Bounds on the spread of a 5ag hole in cyclic S₂N₂

S₂N₂ is a rhombus with S on the y axis and N on the z axis. It has S–N = 1.67 Å and ∠NSN = 90°. Ĥ is the Coulomb Hamiltonian of 22 electrons (24 more are frozen) in 13 orbitals: 5ag² 3b₁u² 4b₂u² 6ag² 2b₃g² 7ag² 2b₃u² 5b₂u² 4b₁u² 2b₁g² 1b₂g² of Hartree–Fock (RHF) in cc-pVDZ, and the lowest 2 of the 5 virtual combinations closest to the STO-3G space. Its rounded integrals define a finite-basis problem, not the continuum one. Energies are in eV, with totals counted from E(RHF) = −903.806 Eh. The Fock levels are 5ag −36.93, 3b₁u −30.41 (80% on N), 4b₂u −27.13 (80% on S), 6ag −19.71 (65% on S), 2b₃g −17.85 (54% on N), 7ag −16.85 (64% on N), 2b₃u −16.78 (57% on S), 5b₂u −12.77 (70% on S), 4b₁u −12.19 (91% on N), 2b₁g −10.55 (100% on S), 1b₂g −10.52 (100% on N), 3b₃u 2.38 (57% on N) and 5b₁u 6.10 (71% on S). Percentages are uncertified weights of orbitals on sets of like atoms and, below, of vectors in excitations i → a of the RHF determinant (only the largest are listed).

ψ is the lowest of 344 ¹Ag states (in D₂h). An electron is suddenly removed from 5ag. Bound the probability F(t) that the ion is left less than t above ψ, from k Lanczos steps on the normalized hole state. Their diagonal and off-diagonal elements a_k and b_k are fixed by its first 2k energy moments (ψ comes from an untimed, verified diagonalization). Bounds are rounded outwards. Widths are taken from the printed bounds; other table entries, intermediate steps and diagnostics use unrounded values.

The 5ag spin orbital has occupation 0.9993, and its hole spreads over 1648 ²Ag states with mean a₁ = 37.013, against Koopmans' 36.93. The variance, b₁² = 4.948², is 35% 3b₁u 1b₂g → 3b₃u, 10% 5ag 3b₁u → 5b₁u and 9.1% 4b₂u 2b₁g → 3b₃u. By Cantelli, F(29) ≤ 4.948²/(4.948² + 8.013²) ≈ 0.277 and F(53) ≥ 15.987²/(4.948² + 15.987²) ≈ 0.912.

With a₂ = 45.455 and b₂ = 13.225, the orthonormal polynomials at t = 41 are p₁ = 3.987/4.948 = 0.8058 and p₂ = (−4.455×0.8058 − 4.948)/13.225 = −0.6456. So a line at 41 can hold at most 1/(1 + 0.8058² + 0.6456²) ≈ 0.485. It does so when the Lanczos matrix is extended to 3×3 with the diagonal element 41 − 13.225×0.8058/(−0.6456) ≈ 57.5, which gives the rounded weights 0.5074 at 32.7, 0.4840 at 41 and 0.0086 at 66.3. By the Chebyshev–Markov–Stieltjes inequalities, its weight below t, without and with that line, encloses the true one: F(41) is in [0.507, 0.992]. No gap is needed.

The chain goes on with (a, b) = (58.9, 18.4), (56.4, 25.1), …, and 32 steps take 37 ms. The table bounds F(t), and its last row the most that any cell of a fine partition of the energy axis can hold:
t | k = 1 | k = 2 | k = 4 | k = 8 | k = 16 | k = 32
29 | [0, 0.277] | [0, 0.159] | [0, 0.115] | [0.001, 0.068] | [0.005, 0.040] | [0.012, 0.027]
33 | [0, 0.604] | [0, 0.553] | [0, 0.525] | [0.006, 0.463] | [0.015, 0.387] | [0.022, 0.306]
35 | [0, 0.859] | [0, 0.857] | [0.035, 0.765] | [0.077, 0.714] | [0.182, 0.642] | [0.310, 0.584]
37 | [0, 1] | [0.077, 0.957] | [0.161, 0.907] | [0.271, 0.840] | [0.416, 0.736] | [0.504, 0.658]
39 | [0.138, 1] | [0.307, 0.981] | [0.350, 0.965] | [0.460, 0.914] | [0.530, 0.856] | [0.583, 0.776]
41 | [0.393, 1] | [0.507, 0.992] | [0.542, 0.985] | [0.610, 0.961] | [0.651, 0.943] | [0.720, 0.917]
45 | [0.722, 1] | [0.735, 1] | [0.794, 0.996] | [0.827, 0.993] | [0.883, 0.980] | [0.905, 0.969]
53 | [0.912, 1] | [0.926, 1] | [0.953, 1] | [0.973, 0.998] | [0.982, 0.996] | [0.986, 0.995]
any one line | ≤ 1 | ≤ 0.92 | ≤ 0.77 | ≤ 0.64 | ≤ 0.54 | ≤ 0.42

Diagonalization (uncertified) finds the main lines 0.087 at 33.07 (18% 2b₃g 2b₁g 1b₂g → 5b₁u²), 0.090 at 33.15 (22% 2b₃g 2b₁g 1b₂g → 5b₁u²), 0.057 at 34.09 (12% 5b₂u 4b₁u² 2b₁g → 3b₃u 5b₁u²) and 0.065 at 40.28 (12% 6ag 7ag² → 3b₃u²). The widest interval left, at t = 33, is 0.07 eV from the line at 33.07. At k = 32, the moments prove that no state of the ion holds half of the 5ag hole, so the orbital picture fails for it.

For each hole, the same bounds on F at a window's two ends bound the weight in it:
hole | occupation | a₁ | b₁ | k | heaviest Ritz line | window | weight in it
5ag | 0.999 | 37.01 | 4.95 | 32 | 0.325 at 33.13 | 31 to 35 | [0.266, 0.565]
3b₁u | 0.999 | 30.59 | 5.57 | 32 | 0.314 at 31.34 | 29 to 33 | [0.272, 0.699]
4b₂u | 1.000 | 27.06 | 4.53 | 32 | 0.330 at 24.28 | 22 to 26 | [0.297, 0.553]
6ag | 0.998 | 19.74 | 5.14 | 32 | 0.483 at 17.11 | 15 to 19 | [0.504, 0.582]
2b₃g | 0.995 | 18.04 | 4.38 | 32 | 0.397 at 17.09 | 15 to 19 | [0.795, 0.803]
7ag | 0.998 | 16.98 | 4.85 | 32 | 0.637 at 14.28 | 12 to 16 | [0.637, 0.644]
2b₃u | 0.996 | 16.82 | 4.48 | 32 | 0.595 at 13.88 | 12 to 16 | [0.594, 0.596]
5b₂u | 1.000 | 12.69 | 4.15 | 32 | 0.956 at 11.88 | 10 to 14 | [0.956, 0.957]
4b₁u | 0.997 | 12.46 | 5.09 | 32 | 0.892 at 10.89 | 9 to 13 | [0.892, 0.893]
2b₁g | 0.989 | 10.75 | 3.36 | 32 | 0.969 at 10.19 | 8 to 12 | [0.968, 0.969]
1b₂g | 0.943 | 11.51 | 5.32 | 32 | 0.919 at 10.09 | 8 to 12 | [0.918, 0.920]